Using the spin of an open shell in a 2-RDM bound: 7 electrons in 6 orbitals of the cyanomethyl radical with its C1–C2–N angle at 160°

The cyanomethyl radical (C₂H₂N, SMILES [CH2]C#N, with its heavy atoms numbered from the left), with its C1–C2–N angle set to 160°. Bond lengths in Å: C1–C2 1.35; C2–N 1.16. We keep 7 electrons in 6 atom-centred combinations of ROHF/6-31G orbitals of the doublet, and freeze the other 14. They are 1 = sp(C1→C2), 2 = sp(C2→C1), 3 = sp(N), 4 = p(C2), 5 = p(N), 6 = p(C1).

H = Σ h_pq E_pq + ½ Σ (pq|rs)(E_pq E_rs − δ_qr E_ps), where E_pq = a_p†a_q + b_p†b_q, and a and b annihilate up and down electrons. Our bounds are for this finite model, defined by these rounded integrals, with h_pq = h_qp, (pq|rs) = (qp|rs) = (rs|pq) and all others zero. Repulsion integrals under 2 were replaced by their mean field. All energies are in millihartree.
h11 = −2571, h22 = −2962, h33 = −2996, h44 = −2753, h55 = −2851, h66 = −2227, h12 = −625, h13 = −11, h23 = 24, h45 = −134, h46 = −119, h56 = −9
(11|11) = 830, (11|22) = 548, (11|33) = 207, (11|44) = 407, (11|55) = 231, (11|66) = 604, (22|22) = 865, (22|33) = 286, (22|44) = 655, (22|55) = 327, (22|66) = 398, (33|33) = 771, (33|44) = 321, (33|55) = 664, (33|66) = 181, (44|44) = 654, (44|55) = 374, (44|66) = 326, (55|55) = 740, (55|66) = 200, (66|66) = 590
(12|12) = 14, (14|14) = 3, (16|16) = 68, (23|23) = 2, (24|24) = 91, (25|25) = 2, (26|26) = 3, (34|34) = 3, (35|35) = 97, (45|45) = 6, (46|46) = 4
(11|12) = 10, (11|13) = −7, (11|23) = 12, (11|45) = −11, (11|46) = 2, (11|56) = 9, (22|12) = 17, (22|13) = −7, (22|23) = 23, (22|45) = −21, (22|46) = 2, (22|56) = 3, (33|13) = 3, (33|23) = −3, (33|45) = −20, (33|46) = −7, (33|56) = 11, (44|12) = 3, (44|13) = −7, (44|23) = 11, (44|45) = −9, (44|46) = −6, (44|56) = 2, (55|23) = −2, (55|45) = −13, (55|46) = −9, (55|56) = 12, (66|12) = −6, (66|13) = −6, (66|23) = 7, (66|45) = −7, (66|46) = −4, (66|56) = 8
(12|46) = 5, (14|16) = 7, (14|24) = 6, (14|26) = 3, (14|35) = 2, (16|24) = 24, (16|25) = −3, (16|26) = 4, (16|35) = 2, (24|25) = −10, (24|26) = 8, (24|34) = −7, (24|35) = 7, (25|35) = −6, (34|35) = −10, (35|36) = 2

How cheaply can we narrow the window on the energy E of the lowest doublet, and how much comes from its spin alone? The variational 2-RDM (two-electron reduced density matrix) lower bound, or bootstrap, is a semidefinite program. Its unknowns are the one- and two-body moments (expectation values), and it minimizes ⟨H⟩ under conditions that the true state meets. The moments that it finds, the minimizer, need not be those of any state. They can be taken real, and averaged over spin rotations and the changes of orbitals' signs that leave H unchanged. For an open shell, averaging over rotations makes the program smaller but the bound weaker. We start with the sum rules ⟨N⟩ = 7, ⟨E_pq N⟩ = 7⟨E_pq⟩ and ⟨S²⟩ = ¾, and with ⟨O†O⟩ ≥ 0 for every O that removes two electrons (the P condition), adds two (Q) or moves one (G). Our plan from the start is to take the state with Sz = S in place of the average over rotations. In the first step we compare that with some cheap conditions, and then we set a target for the gap. At each later step we try further conditions, going on to larger ones, up to a limit, if none gains much. We shortlist them by their results, and from that list keep the cheapest that meets the target, or else the cheapest that gains at least three quarters as much as the best.

For orbital 1, say, α1 = a1†a1, β1 = b1†b1, α1′ = 1 − α1, n1 = E11, m1 = 2 − n1, q1 = n1 − 1, S1 is its spin, and s1 projects on single occupation. A configuration lists the number of electrons in each orbital. The upper bound comes from a trial state, here the lowest doublet eigenvector, at −12836.94. Its main configurations, with their weights rounded down, are 112111 33.0%, 022111 14.6%, 202111 11.3%, 112021 7.4%, 112201 6.0%, 022021 3.7%. Numbers are computed in floating point unless they are called proved. Proved bounds are rounded outwards. Unproved energies and gains can be off by 1 in their last digit, as we round them so that they add up. Working uses the printed numbers, an expectation value given without working uses the unrounded moments, and a 0 may be a small number rounded.

Step 1. P, Q and G give −12845.66, which leaves a gap of 8.72. We show a few of the moments, rounded, in units of 10⁻⁴. We mostly pick ones that differ a lot from the trial state's, or that a test below depends on.
moment | meaning | trial state | minimizer
S1·S2 | spin correlation of sp(C1→C2) and sp(C2→C1) | −4111 | −4186
S1·S4 | spin correlation of sp(C1→C2) and p(C2) | −165 | −257
S1·S6 | spin correlation of sp(C1→C2) and p(C1) | 207 | 362
S2·S4 | spin correlation of sp(C2→C1) and p(C2) | 158 | 260
S2·S6 | spin correlation of sp(C2→C1) and p(C1) | −218 | −368
E64 | an electron from p(C2) to p(C1) | 4941 | 4980
E42² | a pair from sp(C2→C1) to p(C2) | −90 | −248
Against the trial state, the minimizer changes the terms of H that move no electrons by −12.1. Among the others, it saves most on moving a pair from sp(C2→C1) to p(C2) (−1.4), then an electron from p(C2) to p(C1) (−1.2), then a pair from sp(C1→C2) to p(C1) (−0.6).

To find the numbered tests, we scan thousands of simple inequalities and equations at the minimizer, and pick a few that it breaks, favouring short ones with a large estimated gain.

Erdahl's T1 condition is ⟨O†O + OO†⟩ ≥ 0 for any sum O of products of three annihilators. The three-body terms cancel.
(1) This tests the amplitude for moving an electron from sp(N) to sp(C1→C2) with the T1 operators u = a1a2b6, v = a1b2a6 and w = a2a3b6, writing (u,v) for ⟨u†v + vu†⟩.
(u,u) = ⟨α1α2β6 + α1′α2′β6′⟩ = ⟨1 − α1 − α2 − β6 + α1α2 + α1β6 + α2β6⟩ = 10000 − 4754 − 5288 − 4869 + 44 + 2097 + 2791 = 21
(v,v) = ⟨α1β2α6 + α1′β2′α6′⟩ = ⟨1 − α1 − β2 − α6 + α1β2 + α1α6 + β2α6⟩ = 10000 − 4754 − 5288 − 4869 + 2834 + 2339 + 2791 = 3053
(w,w) = ⟨α2α3β6 + α2′α3′β6′⟩ = ⟨α3′ − α2α3′ + α2β6 − α3′β6⟩ = 64 − 52 + 2791 − 34 = 2769
(u,v) = ⟨−a2†b6†b2a6⟩ = −245
(u,w) = ⟨a1†a3 − a1†a3α2 − a1†a3β6⟩ = 463 − 462 − 216 = −215
(v,w) = 0
For O = 13u + v + w, (O,O) = 169(21) + 3053 + 2769 + 26(−245) + 26(−215) + 2(0) = −2589, which is impossible. The trial state gives 1108.

T2 is like T1, but for products of a creator followed by two annihilators. Braces limit O to some orbitals. Three sets in braces give the orbitals for each of O's three factors. Doublet or quartet limits O to that spin.
A condition's cost is its number of Lagrange multipliers: one for an equation or inequality, and r(r + 1)/2 for each spin block with r rows, which makes 2034 for P, Q and G. Its least eigenvalue is that of its matrix at the current minimizer, in the moments' units, with a row for each distinct product of operators. Its gain is the rise in the bound when we add it and solve again.
Instead of averaging over rotations, we can take the member |ψ⟩ of the multiplet with Sz = S. Its up and down moments are then separate unknowns, the sum rules say that N↑ − 4, N↓ − 3 and S₊ = Σ a_p†b_p annihilate it, and each block has one change in Sz instead of one spin.
To search for good orbitals for a type of condition, we estimate the gains of many choices, solve with up to three of the most promising, and list the best. Other candidates may just take the orbitals of a numbered test. In all we solve with 14 conditions, and list 6.
condition | cost | least eigenvalue | gain
(1) with any coefficients | 6 | −16 | 0.91
T1 on {4,5,6} | 37 | −56 | 0.64
quartet T2 on {1,4,5,6} | 300 | −63 | 0.80
quartet T2 on {1,2,4,5,6}†{1,4,5}{2,4,5} | 465 | −21 | 0.90
T1 on {2,4,6}{4,5,6}{1,4,5,6} | 551 | −64 | 2.76
P, Q and G for Sz = S | 5772 | – | 6.03
Taking Sz = S gains most in this table, but we put a low cap on the others' cost. Adding all of T1 instead would gain 6.66 at a cost of 2695. As planned, we take Sz = S from now on, and the gap falls to 2.69. We set a target of 0.7.

Step 2. The unit is now 10⁻⁵.
moment | meaning | trial state | minimizer
m3q5 | holes in sp(N) times excess electrons in p(N) | 388 | 555
α2 − β2 | spin density of sp(C2→C1) | −2790 | −3089
α5 − β5 | spin density of p(N) | 37516 | 37879
S2·S6 | spin correlation of sp(C2→C1) and p(C1) | −2180 | −2683
E42² | a pair from sp(C2→C1) to p(C2) | −901 | −1334

The negative eigenvalues of the whole T1 matrix, over spin orbitals, add up to −3742 in those units, with most weight on products of the orbitals 126 (9%), 124 (8%), 125 (8%) and 266 (5%). Those of T2 add up to −20865, led by 4†12 (3%), 2†12 (3%), 1†12 (3%) and 5†12 (3%).

(2) X = β4 + β5 − β3′ takes integer values, so X(X − 1) ≥ 0.
⟨½X(X − 1)⟩ = ⟨β3′ − β3′β4 − β3′β5 + β4β5⟩ = 635 − 393 − 398 + 123 = −33, which is impossible. The trial state gives 65.

(3) In a doublet, the spins of sp(C2→C1) and p(C1) are correlated equally along every axis, since S2·S6 − 3 S2z S6z has spin 2, which can't couple ½ to ½.
⟨S2·S6 − 3 S2z S6z⟩ = ⟨−½ α2α6 + ½ β2α6 + ½ α2β6 − a2†b6†b2a6 − ½ β2β6⟩ = −½(45039) + ½(48134) + ½(6371) − 1914 − ½(6389) = −375.5, which is impossible.

T2′ extends T2 by letting each of its two squares add its own single annihilators, on any of the same orbitals, to O. We can ask that a few orbitals have a positive reduced density matrix, with only the electron numbers and spins that the other orbitals can complete. Its higher moments are new unknowns, shared with any other condition on those orbitals. Spin-resolved P, Q and G count only the part of O|ψ⟩ whose spin equals its Sz = M ≥ 0. With O′ = [S₊, O] and O″ = [S₊, O′], its squared norm is ⟨O†O⟩ − ⟨O′†O′⟩/(2M + 2) + ⟨O″†O″⟩/(2(2M + 2)(2M + 3)). The quadrupole sum rules say that all two-body operators of spin 2 have zero expectation in a doublet.
We solve with 11 conditions, and list 10.
condition | cost | least eigenvalue | gain
(2) for every choice of orbitals | 20 | – | 0.01
T2′ on {3}†{1}{2} | 92 | −27 | 0.00
T1 on {1,2,6} | 92 | −33 | 0.03
T2 on {1,2} | 116 | 24 | 0.00
quadrupole sum rules | 120 | – | 0.22
T2 on {4,5,6}†{1,2}{1,2} | 252 | −120 | 0.22
density matrices of all pairs | 390 | – | 0.01
spin-resolved Q | 786 | −107 | 0.07
spin-resolved P | 786 | −127 | 0.04
spin-resolved G | 3294 | −189 | 0.46
We keep spin-resolved G, and the gap falls to 2.23.

Step 3. The unit is now 10⁻⁴.
moment | meaning | trial state | minimizer
s1 | sp(C1→C2) singly occupied | 5552 | 5603
α5 − β5 | spin density of p(N) | 3752 | 3764
α6 − β6 | spin density of p(C1) | 7562 | 7545
S2·S4 | spin correlation of sp(C2→C1) and p(C2) | 158 | 199
E42² | a pair from sp(C2→C1) to p(C2) | −90 | −136

The negative eigenvalues of T1 add up to −277, led by 124 (9%), 125 (9%), 126 (8%) and 266 (6%). Those of T2 add up to −1514, led by 4†12 (3%), 2†12 (3%), 1†12 (3%) and 5†12 (3%).

(4) In a doublet, the spins of sp(C1→C2) and p(C1) are correlated equally along every axis, since 3 S1z S6z − S1·S6 has spin 2, which can't couple ½ to ½.
⟨3 S1z S6z − S1·S6⟩ = ⟨½ α1α6 − ½ β1α6 − ½ α1β6 + a1†b6†b1a6 + ½ β1β6⟩ = ½(4167) − ½(3870) − ½(463) + (−165) + ½(453) = −21.5, which is impossible.

(5) This tests the amplitude for moving an electron from sp(N) to sp(C2→C1) with the T1 operators u = a1b1b2, v = a1b1b3, w = b1a4b5 and x = b2a5b5.
(u,u) = ⟨α1β1β2 + α1′β1′β2′⟩ = ⟨1 − α1 − β1 − β2 + α1β1 + α1β2 + β1β2⟩ = 19
(v,v) = ⟨α1β1β3 + α1′β1′β3′⟩ = ⟨β3′ + α1β1 − α1β3′ − β1β3′⟩ = 1933
(w,w) = ⟨β1α4β5 + β1′α4′β5′⟩ = ⟨1 − β1 − α4 − β5 + β1α4 + β1β5 + α4β5⟩ = 3411
(x,x) = ⟨β2α5β5 + β2′α5′β5′⟩ = ⟨1 − β2 − α5 − β5 + β2α5 + β2β5 + α5β5⟩ = 1460
(u,v) = ⟨−b2†b3 + b2†b3α1 + b2†b3β1⟩ = −189
(u,w) = ⟨−a4†b5†b2a1⟩ = −89
(u,x) = ⟨a5†b5†b1a1⟩ = −25
(v,w) = ⟨−a4†b5†b3a1⟩ = 24
(v,x) = 0
(w,x) = ⟨a5†b2†b1a4⟩ = 1955
For O = 20u + 2v + w − x, (O,O) = 400(19) + 4(1933) + 3411 + 1460 + 80(−189) + 40(−89) − 40(−25) + 4(24) − 4(0) − 2(1955) = −1291, which is impossible. The trial state gives 796. Mixing in 1291/2087 ≈ 62% of the trial state would repair it, so alone it can close at most that much of the gap.

We solve with 22 conditions, and list 12. From a long list like this one we also drop some at random, but never the best of all.
condition | cost | least eigenvalue | gain
(5) alone | 1 | – | 0.06
(5) with any coefficients | 10 | −3.5 | 0.06
T2 on {1,2} | 116 | 3.0 | 0.00
quadrupole sum rules | 120 | – | 0.24
T1 on {4,6}{4,6}{1,2,6} | 162 | −13 | 0.11
T2 on {4,5,6}†{1,2}{1,2} | 252 | −9.0 | 0.12
T2′ on {5,6}†{1,2}{1,2} | 348 | −7.1 | 0.07
spin-resolved Q | 786 | −2.4 | 0.05
spin-resolved P | 786 | −1.3 | 0.02
T2′ on {4,5}†{1,2}{1,3} | 972 | −10 | 0.20
T2′ on {1,2,3}†{4,5,6}{4,5,6} | 2442 | −17 | 0.41
T1 on {1,2,4,5,6} | 2660 | −21 | 0.87
We keep T1 on {1,2,4,5,6}, and the gap falls to 1.36.

Step 4. The unit is now 10⁻⁵.
moment | meaning | trial state | minimizer
α5 − β5 | spin density of p(N) | 37516 | 37729
α6 − β6 | spin density of p(C1) | 75619 | 75450
S1·S4 | spin correlation of sp(C1→C2) and p(C2) | −1654 | −1893
S2·S4 | spin correlation of sp(C2→C1) and p(C2) | 1581 | 1828
E23 | an electron from sp(N) to sp(C2→C1) | −8588 | −8879
Against the trial state, the minimizer changes the terms of H that move no electrons by −1.84. Among the others, it saves most on moving an electron from sp(N) to sp(C2→C1) (−0.39), then a pair from sp(N) to p(N) (−0.26), then a pair from sp(C2→C1) to p(C2) (−0.25).

The negative eigenvalues of T1 add up to −1483, led by 126 (11%), 124 (11%), 125 (10%) and 112 (5%). Those of T2 add up to −8178, led by 4†12 (4%), 1†12 (3%), 2†12 (3%) and 5†12 (3%).

(6) In a doublet, the spins of sp(C1→C2) and sp(C2→C1) are correlated equally along every axis, since S1·S2 − 3 S1z S2z has spin 2, which can't couple ½ to ½.
⟨S1·S2 − 3 S1z S2z⟩ = ⟨−½ α1α2 + ½ β1α2 + ½ α1β2 − a1†b2†b1a2 − ½ β1β2⟩ = −½(527) + ½(26556) + ½(29423) − 27522 − ½(431) = −11.5, which is impossible.

We solve with 19 conditions, and list 12.
condition | cost | least eigenvalue | gain
quadrupole sum rules | 120 | – | 0.13
spin-resolved Q | 786 | −14 | 0.03
spin-resolved P | 786 | −10 | 0.02
density matrices of {1,2,3}, {1,3,6}, {2,3,6} and {4,5,6} | 872 | – | 0.16
T2 on {1,2,3} | 1422 | −47 | 0.03
T2 on {2,4,5,6}†{2}{1,2,3,5} | 1796 | −53 | 0.14
T2′ on {1,2,3}†{4,5,6}{4,5,6} | 2442 | −53 | 0.08
T1 on {1,2,3,4,5} | 2660 | −84 | 0.35
T2 on {1,2,4,5}†{1,2}{1,2,4,6} | 5112 | −8.9 | 0.00
T2 on {1,2,3,5} | 8432 | −48 | 0.10
all of T1 | 8610 | −101 | 1.00
T2′ on {1,2,3,5} | 9912 | −63 | 0.19
We keep all of T1, and the gap falls to 0.36.

That meets the target. All three spin-resolved conditions and the quadrupole sum rules, in place of our additions, would leave 1.93. Leaving out each addition in turn would lose 0.04, 0.00 and 1.00. So spin-resolved G, the costliest that the target can spare, could now be dropped, which would save 3294 and leave a gap of 0.40. For comparison, P, Q and G for Sz = S would leave 0.40 with all of T1 at a cost of 8610, or 0.04 with all of T2′ at a cost of 109632.

For the conditions that we kept, the Lagrange multipliers write H as a constant plus terms with nonnegative expectation values (a sum-of-squares certificate, too long to print). Rounding them and the trial state, checking in exact arithmetic and rounding the result outwards proves −12837.30 ≤ E ≤ −12836.93.
Evaluating the certificate in the trial state shows where the remaining gap is, rounded so as to add up: 0.01 in P, 0.03 in Q, 0.03 in G, 0.13 in spin-resolved G and 0.16 in all of T1. The other condition has under 0.01.